The first gap of the optical superlattice −6 cos 4x − 8 cos 6x

An atom on the infinite line has H = −d²/dx² + V with V = −6 cos 4x − 8 cos 6x, of period π, in recoil units. Bound the gap between bands 1 and 2.

Bounds are rounded outwards (lower ones down, upper ones up). Percentages, and bounds on the gap for this V, come from the printed numbers.

V is even, so by Floquet theory gap n lies between the levels aₙ and bₙ that grow out of cos nx and sin nx. Here they are a₁ and b₁, of antiperiod π. Adding the amplitudes gives V ≥ v = −14.

a₁ is the lowest level among cos x, cos 3x, cos 5x, …, where
V cos x = −3 cos 3x − 7 cos 5x − 4 cos 7x
V cos 3x = −3 cos x − 4 cos 3x − 3 cos 7x − 4 cos 9x
V cos 5x = −7 cos x − 3 cos 9x − 4 cos 11x
V cos 7x = −4 cos x − 3 cos 3x − 3 cos 11x − 4 cos 13x
Twice the mean of f(H − E)g, for f and g up to cos 7x, is the matrix

  [1 − E, −3, −7, −4]
  [−3, 5 − E, 0, −3]
  [−7, 0, 25 − E, 0]
  [−4, −3, 0, 49 − E]

At E = −2.51 its pivots in Gaussian elimination (exact in sign) are 3.51, 4.95, 6.31 and −0.635. As one is negative, min–max gives a₁ < −2.51. On the omitted waves H − E ≥ q² + v − E, where q ≥ 9 is the wave number. So the Schur complement is at least the matrix minus Σ uuᵀ/(q² + v − E), with u each wave's column of couplings. For the lower bound take E = −2.61:

omitted | u | denominator
cos 9x | (0, −4, −3, 0) | 81 − 14 + 2.61 = 69.61
cos 11x | (0, 0, −4, −3) | 121 − 14 + 2.61 = 109.61
cos 13x | (0, 0, 0, −4) | 169 − 14 + 2.61 = 157.61

The entries that change are
(2, 2): 7.61 − 16/69.61 ≈ 7.38015
(2, 3): 0 − 12/69.61 ≈ −0.17239
(3, 3): 27.61 − 9/69.61 − 16/109.61 ≈ 27.33474
(3, 4): 0 − 12/109.61 ≈ −0.10948
(4, 4): 51.61 − 9/109.61 − 16/157.61 ≈ 51.42637

The pivots become 3.61, 4.89, 6.42 and 0.827. As none is negative, a₁ ≥ −2.61.

b₁ is the lowest level among sin x, sin 3x, sin 5x, …, where
V sin x = 3 sin 3x + sin 5x − 4 sin 7x
V sin 3x = 3 sin x + 4 sin 3x − 3 sin 7x − 4 sin 9x
V sin 5x = sin x − 3 sin 9x − 4 sin 11x
V sin 7x = −4 sin x − 3 sin 3x − 3 sin 11x − 4 sin 13x
Up to sin 7x the matrix is

  [1 − E, 3, 1, −4]
  [3, 13 − E, 0, −3]
  [1, 0, 25 − E, 0]
  [−4, −3, 0, 49 − E]

At E = 0.04 its pivots are 0.960, 3.59, 21.2 and −0.192. As one is negative, b₁ < 0.04. For the lower bound take E = 0.02:

omitted | u | denominator
sin 9x | (0, −4, −3, 0) | 81 − 14 − 0.02 = 66.98
sin 11x | (0, 0, −4, −3) | 121 − 14 − 0.02 = 106.98
sin 13x | (0, 0, 0, −4) | 169 − 14 − 0.02 = 154.98

The entries that change are
(2, 2): 12.98 − 16/66.98 ≈ 12.741
(2, 3): 0 − 12/66.98 ≈ −0.179
(3, 3): 24.98 − 9/66.98 − 16/106.98 ≈ 24.696
(3, 4): 0 − 12/106.98 ≈ −0.112
(4, 4): 48.98 − 9/106.98 − 16/154.98 ≈ 48.793

The pivots become 0.980, 3.56, 20.7 and 1.03. As none is negative, b₁ ≥ 0.02.

So 2.53 ≤ b₁ − a₁ ≤ 2.65. With other numbers of waves in each sector:

waves | a₁ | b₁ | uncertainty/gap | time
1 | [−6.9, 1.1] | [−6.4, 1.1] | 592% | 3 ms
2 | [−4.0, −0.6] | [−0.11, 0.30] | 146% | 3 ms
3 | [−2.76, −2.08] | [−0.07, 0.26] | 39% | 4 ms
4 | [−2.603, −2.515] | [0.024, 0.040] | 4.0% | 3 ms
5 | [−2.591, −2.576] | [0.02724, 0.02762] | 0.59% | 2 ms
6 | [−2.5893, −2.5878] | [0.02724, 0.02760] | 0.071% | 2 ms
7 | [−2.589169, −2.589070] | [0.027275, 0.027287] | 0.0042% | 2 ms
8 | [−2.5891629, −2.5891546] | [0.02727600, 0.02727619] | 0.00032% | 2 ms

The gap therefore lies in [2.61643060, 2.61643909].

A band's Wannier function is centred on x = 0 if its two edges have the same parity, and on π/2 otherwise (Kohn, Zak). Certified with up to 24 waves, and rounded outwards:

band | bottom | top | centre
1 | a₀ ≥ −2.70 | a₁ ≤ −2.58 | 0
2 | b₁ ≥ 0.02 | a₂ ≤ 0.43 | π/2
3 | b₂ ≥ 5.08 | a₃ ≤ 5.98 | π/2

Changing one amplitude:

amplitude of cos 6x | a₁ − b₁
8 | [2.61, 2.62]
0 | 0, as the period shortens
−4 | [−1.37, −1.36]
−8 | [−2.62, −2.61]
−16 | [−4.56, −4.55]
−24 | [−5.78, −5.77]